A lower bound on the ⁴S° energy of Zr³³⁺, starting from three moments of the distance between electrons

In Zr³³⁺, N = 7 electrons move around a fixed nucleus of charge Z = 40. In atomic units their nonrelativistic Hamiltonian is H = Σ h_i + Σ 1/r_ij, with h = −½∇² − Z/r and the second sum over the 21 pairs. We bound E, the lowest energy with total spin S = 3/2, orbital angular momentum L = 0 and odd parity, in the continuum and not just in a basis set. H conserves those and the z components of S and L, so we fix them all. States and levels of H always mean those of this sector. Working is shown rounded, but the final bounds have been verified in interval arithmetic from the exact integrals. Bounds on E are rounded outwards, and the windows between them come from the printed numbers. Some other working uses unrounded values, so its last digits may not match, and a number printed as zero may only be small.

Shells and pairs
The levels of h are −Z²/2n², which is −800 for the K shell (1s) and −200 for the L shell (2s and 2p). Call everything orthogonal to them external, or X. There h ≥ −Z²/18 = −88.9. The lowest occupation of the shells is K²L⁵, with a one-electron energy of −(13/8)Z² = −2600. Its only ⁴S° term comes from the configuration 1s² 2s² 2p³.

The mean of any function of r₁₂ in a pair state is a combination of the direct and exchange radial integrals F^k and G^k of its k-th Legendre component. For Z = 1 these are:
integral | r₁₂ | 1/r₁₂ | 1/r₁₂²
F⁰(1s,1s) | 35/16 | 5/8 | 2/3
F⁰(1s,2s) | 1007/162 | 17/81 | 0.09007
G⁰(1s,2s) | −896/19683 | 16/729 | 512/10935
F⁰(1s,2p) | 2549/486 | 59/243 | 0.08833
G¹(1s,2p) | −896/2187 | 112/2187 | 256/3645
F⁰(2s,2s) | 2167/256 | 77/512 | 4/105
F⁰(2s,2p) | 2001/256 | 83/512 | 17/420
G¹(2s,2p) | −837/256 | 45/512 | 3/56
F⁰(2p,2p) | 1815/256 | 93/512 | 11/210
F²(2p,2p) | −165/256 | 45/512 | 2/21

They scale as 1/Z, Z and Z². Here are the pair states at Z = 40, with the mean number of pairs that the ⁴S° term has in each.
pair | number | integrals | ⟨r₁₂⟩ | ⟨1/r₁₂⟩ | ⟨1/r₁₂²⟩
1s² ¹S | 1 | F⁰ | 0.05469 | 25.00 | 1067
1s2s ¹S | 1 | F⁰ + G⁰ | 0.1543 | 9.273 | 219.0
1s2s ³S | 3 | F⁰ − G⁰ | 0.1565 | 7.517 | 69.19
1s2p ¹P° | 3/2 | F⁰ + (1/3)G¹ | 0.1277 | 10.39 | 178.8
1s2p ³P° | 9/2 | F⁰ − (1/3)G¹ | 0.1345 | 9.029 | 103.9
2s² ¹S | 1 | F⁰ | 0.2116 | 6.016 | 60.95
2s2p ¹P° | 3/2 | F⁰ + (1/3)G¹ | 0.1682 | 7.656 | 93.33
2s2p ³P° | 9/2 | F⁰ − (1/3)G¹ | 0.2227 | 5.312 | 36.19
2p² ¹S | 0 | F⁰ + (2/5)F² | 0.1708 | 8.672 | 144.8
2p² ³P | 3 | F⁰ − (1/5)F² | 0.1805 | 6.562 | 53.33
2p² ¹D | 0 | F⁰ + (1/25)F² | 0.1766 | 7.406 | 89.90
The pairs 2s² ¹S and 2p² ¹S have the same symmetry. The element between them, −G¹(2s,2p)/√3, is 0.04719 for r₁₂ and −2.030 for 1/r₁₂.

The upper bound
Summed over the pairs, the repulsion is 25.00 + 9.273 + 3·7.517 + (3/2)·10.39 + (9/2)·9.029 + 6.016 + (3/2)·7.656 + (9/2)·5.312 + 3·6.562 = 174.1, so the hydrogenic state has the energy −2425.9. With Z − q in place of Z in its orbitals, it has −(13/8)(Z² − q²) + 4.354(Z − q). That is least at q = 1.34, and gives E ≤ −2428.7. Hydrogenic orbitals with the separate charges 39.6 for 1s, 38.2 for 2s and 37.1 for 2p, made orthogonal in order of n, give E ≤ −2430.4.

A first lower bound
Bazley's inequality says that 1/r₁₂ ≥ Π(Π r₁₂ Π)⁻¹Π for any projector Π on pair states. For each pair we may choose Π according to where the other electrons are, since that commutes with everything that acts on the pair. Take Π to project on the KK, KL or LL pair states, whichever makes the number of K electrons 2. The resulting Hamiltonian conserves the occupation of the shells. With two K electrons, each pair within the K and L shells keeps a repulsion of 1/⟨r₁₂⟩. The exception is 2s² ¹S with 2p² ¹S, whose 2 × 2 matrix has to be inverted. That gives them 5.036 and 6.239, with −1.391 between them. All other pairs keep nothing.

In K²L⁵ the repulsion kept is 18.29 + 6.482 + 3·6.388 + (3/2)·7.830 + (9/2)·7.433 + 5.036 + (3/2)·5.947 + (9/2)·4.491 + 3·5.541 = 139.9, which gives an energy of −2460.1. In K²L⁴X, the K and L electrons must have spin 1 or 2. Of such terms, 1s² 2s² 2p² with 1s² 2p⁴ ³P keeps the least repulsion, 18.29 + 6.482 + 3·6.388 + 7.830 + 3·7.433 + 5.036 + 5.947 + 3·4.491 + 5.541 = 104.1 in 1s² 2s² 2p², likewise 112.2 in 1s² 2p⁴, and −0.8 between them. The lower eigenvalue of that matrix is 104.0. In the same way, each other occupation that occurs in the sector has a floor under its energy.
occupation | one-electron energy ≥ | lowest term | repulsion kept | floor
K²L⁴X | −2488.9 | 1s² 2s² 2p² with 1s² 2p⁴ ³P | 104.0 | −2384.9
K²L³X² | −2377.8 | 1s² 2s² 2p with 1s² 2p³ ²P° | 73.6 | −2304.2
KL⁵X | −1888.9 | – | 0 | −1888.9
KL⁴X² | −1777.8 | – | 0 | −1777.8
L⁶X | −1288.9 | – | 0 | −1288.9
L⁵X² | −1177.8 | – | 0 | −1177.8
Of the remaining occupations that symmetry doesn't rule out, K²L²X³ has the lowest floor, −2218.0.
Every floor is higher, so E ≥ −2460.1.

Spending the spare energy
The other occupations have energy to spare, and we can trade it for more repulsion in the lowest one. Write V = 1/r₁₂, W = Π(Π r₁₂ Π)⁻¹Π and Q = 1 − Π. Bazley's inequality loses Δ = ΠVΠ − W. For any operator Y, expanding (1 − r₁₂Y)†V(1 − r₁₂Y) ≥ 0 gives V ≥ Y + Y† − Y†r₁₂Y. With Y = (1 − τ)W + τVΠ, that is V ≥ ΠVΠ − (1 − τ)²Δ + τ(QVΠ + ΠVQ). The last term takes the pair out of Π, and we remove it by completing a square with any κ > 0:
V ≥ ΠVΠ − (1 − τ)²Δ − τ²σ²/κ − κQ, where σ² = ΠV²Π − (ΠVΠ)².
The best τ is Δκ/(Δκ + σ²), which recovers τΔ. In return, a pair that is outside Π now attracts with strength κ. We use this only where the other electrons' shells are those of K²L⁵ less a pair in Π, with its own κ and τ for KK, KL and LL pairs, and keep Bazley's inequality elsewhere.

For example, 1s2p ³P° has Δ = 9.029 − 1/0.1345 = 1.60 and σ² = 103.9 − 9.029² = 22.3. For small κ a class of pairs recovers about κΔ²/σ². Q can be divided as well. Let a pair with both electrons external pay κ′ in place of κ. If σ′² is the share of σ² that comes from such states, then σ²/κ becomes (σ² − σ′²)/κ + σ′²/κ′. Finding σ′² takes further exact integrals, beyond the three moments. Summed over the pairs:
pairs | Δ | σ² | σ′² | Δ²/σ²
KK | 6.71 | 442 | 307 | 0.10
KL | 17.2 | 378 | 140 | 0.78
LL | 10.3 | 139 | 73.1 | 0.76

Each other occupation pays for every pair whose removal leaves the same shells as removing a pair from K²L⁵. Its spare energy, the height of its floor above −2460.1, has to cover both that payment and the gain in the bound.
occupation | spare energy | payment
K²L⁴X | 75.2 | 2κ_KL + 4κ_LL
K²L³X² | 155.9 | κ′_LL
KL⁵X | 571.2 | κ_KK + 5κ_KL
KL⁴X² | 682.3 | κ′_KL
L⁶X | 1171 | 6κ_KK
L⁵X² | 1282 | κ′_KK

The occupation with the least to spare for each payment is K²L⁴X. A unit of its spare energy buys at first 0.78/2 = 0.39 from KL pairs or 0.76/4 = 0.19 from LL pairs, if κ′ = κ. It pays nothing for KK pairs, so only the other occupations limit κ_KK. We optimize the prices in several forms, to two digits, and note which occupation has the least left over.
form | κ_KK | κ_KL | κ_LL | κ′_KK | κ′_KL | κ′_LL | least left over | gain
all equal | 10 | 10 | 10 | 10 | 10 | 10 | K²L⁴X | 10.7
only KK pairs | 190 | 0 | 0 | 190 | 0 | 0 | L⁶X | 5.0
only KK and KL pairs | 190 | 30 | 0 | 190 | 30 | 0 | K²L⁴X | 14.9
only KK and LL pairs | 190 | 0 | 16 | 190 | 0 | 16 | K²L⁴X | 10.6
κ′ = κ in each class | 190 | 20 | 4.7 | 190 | 20 | 4.7 | K²L⁴X | 15.8
all free | 190 | 17 | 5.1 | 1200 | 660 | 130 | K²L⁴X | 19.7

The proof
KK pairs: σ²/κ is 135/190 + 307/1200 = 0.967, so take τ = 0.87 ≈ 6.71/(6.71 + 0.967). The loss is 0.13²·6.71 + 0.87²·0.967 = 0.845.
KL pairs: σ²/κ is 238/17 + 140/660 = 14.2, so take τ = 0.55 ≈ 17.2/(17.2 + 14.2). The loss is 0.45²·17.2 + 0.55²·14.2 = 7.78.
LL pairs: σ²/κ is 66.3/5.1 + 73.1/130 = 13.6, so take τ = 0.43 ≈ 10.3/(10.3 + 13.6). The loss is 0.57²·10.3 + 0.43²·13.6 = 5.86.
So K²L⁵ keeps a repulsion of 174.1 − 14.4 = 159.7, for an energy of −2440.3. After paying, the lowest other floors are −2384.9 − 2·17 − 4·5.1 = −2439.3 for K²L⁴X, −1777.8 − 660 = −2437.8 for KL⁴X² and −2304.2 − 130 = −2434.2 for K²L³X².

Result
−2440.4 ≤ E ≤ −2430.4. The window of 10.0 is 5.7% of the hydrogenic state's repulsion, where Bazley's inequality alone left 29.7.